Sharing the kinetic energy among the terms of a Coulomb-plus-square-root potential for charmonium

In the continuum in three dimensions, H = −0.625∇² + V(r), in GeV and GeV⁻¹, for two quarks of mass 1.6, with V(r) = −0.35/r + 0.7√r. Bound the lowest level E for ℓ = 0, ℓ = 1 and ℓ = 3 by splitting H into two one-term problems. Errors, in brackets, are relative to the kinetic energy.

Bounds are rounded outwards (lower ones down, upper ones up), and the scaled levels ε are rounded down. Errors come from the printed numbers.

Give each term a share x of T = −0.625∇². The lowest level of a sum is at least the sum of the lowest levels, which by scaling are 0.196ε/x for −0.35/r and 0.625·1.12^(4/5) x^(1/5) ε for 0.7√r. Each ε is the level for coefficients of unit size. It depends on λ, where the centrifugal term is (λ² − ¼)/r². For −1/r, ε = −1/(1 + 2λ)². Validated node counts bound ε from below in the other cases. The best shares make ⟨T⟩ equal in the pieces' own ground states. Next, λ²/r² can have its own shares y, so that a piece's kinetic part is proportional to x(−d²/dr² − 1/(4r²)) + yλ²/r², and its own λ is λ√(y/x). The best y make the pieces agree on ⟨1/r²⟩ too. Moments are uncertified, as is a piece's slack, which is its energy in the true state minus its lowest level. Errors are measured from the middle of the true level's interval.

For ℓ = 0, λ = 0.5, and the true level has 1.0189268 < E < 1.0189269, ⟨T⟩ ≈ 0.360 and ⟨1/r²⟩ ≈ 0.968. With ε = −0.25 and 1.83339, equal shares give −0.0980 + 1.0922, or E ≥ 0.994 (6.9%), and ⟨T⟩ ≈ 0.196 and 0.437. Shares 0.368 and 0.632 give −0.13315 + 1.14460, or E ≥ 1.0114 (2.1%), with ⟨T⟩ ≈ 0.362 and 0.362, and ⟨1/r²⟩ ≈ 1.16 and 0.882. With both kinds of share:
term | x | y | own λ | ε | level | ⟨1/r²⟩ | share of slack
−0.35/r | 0.27 | 0.493 | 0.67563 | −0.180883 | −0.13131 | 0.980 | 73%
0.7√r | 0.73 | 0.507 | 0.41669 | 1.78602 | 1.14764 | 0.979 | 27%
This sums to E ≥ 1.0163 (0.73%), so y removes 65% of the error. The radial function exp(−½(r/b)²) has ⟨H⟩ ≈ 0.9375/b² − 0.394933/b + 0.725936√b. At b = 1.63 that is 0.3529 − 0.2423 + 0.9268, so E ≤ 1.038 (5.3%). The radial function exp(−½(r/b)^1.4) has ⟨H⟩ ≈ 0.4475821/b² − 0.2900898/b + 0.8704172√b. At b = 1.12 that is 0.3568097 − 0.2590088 + 0.9211630, so E ≤ 1.018964 (0.010%).

For ℓ = 1, λ = 1.5, and the true level has 1.4476350 < E < 1.4476351, ⟨T⟩ ≈ 0.369 and ⟨1/r²⟩ ≈ 0.175. With ε = −0.0625 and 2.30049, equal shares give −0.02450 + 1.37047, or E ≥ 1.345 (28%), and ⟨T⟩ ≈ 0.0490 and 0.548. Shares 0.182 and 0.818 give −0.06731 + 1.51226, or E ≥ 1.4449 (0.74%), with ⟨T⟩ ≈ 0.370 and 0.370, and ⟨1/r²⟩ ≈ 0.197 and 0.171. With both kinds of share:
term | x | y | own λ | ε | level | ⟨1/r²⟩
−0.35/r | 0.098 | 0.22 | 2.2474 | −0.0331194 | −0.066239 | 0.175
0.7√r | 0.902 | 0.78 | 1.3949 | 2.25793 | 1.513583 | 0.175
This sums to E ≥ 1.44734 (0.080%), so y removes 89% of the error. The radial function r exp(−½(r/b)^1.5) has ⟨H⟩ ≈ 0.759271/b² − 0.1895505/b + 1.01093618√b. At b = 1.43 that is 0.3712998 − 0.1325528 + 1.2089038, so E ≤ 1.447651 (0.0043%).

For ℓ = 3, λ = 3.5, and the true level has 1.9509920 < E < 1.9509921, ⟨T⟩ ≈ 0.433 and ⟨1/r²⟩ ≈ 0.0463. With ε = −0.015625 and 2.95445, equal shares give −0.00613 + 1.76005, or E ≥ 1.753 (46%), and ⟨T⟩ ≈ 0.0123 and 0.704. Shares 0.084 and 0.916 give −0.036458 + 1.986599, or E ≥ 1.95014 (0.20%), with ⟨T⟩ ≈ 0.434 and 0.434, and ⟨1/r²⟩ ≈ 0.0496 and 0.0461. With both kinds of share:
term | x | y | own λ | ε | level | ⟨1/r²⟩
−0.35/r | 0.039 | 0.093 | 5.4048 | −0.00717025 | −0.0360351 | 0.0463
0.7√r | 0.961 | 0.907 | 3.4002 | 2.92682 | 1.9869875 | 0.0463
This sums to E ≥ 1.950952 (0.0092%), so y removes 95% of the error. The radial function r³ exp(−½(r/b)^1.5) has ⟨H⟩ ≈ 1.1397508/b² − 0.1170428/b + 1.2484564√b. At b = 1.62 that is 0.4342900 − 0.0722486 + 1.5890256, so E ≤ 1.951067 (0.017%).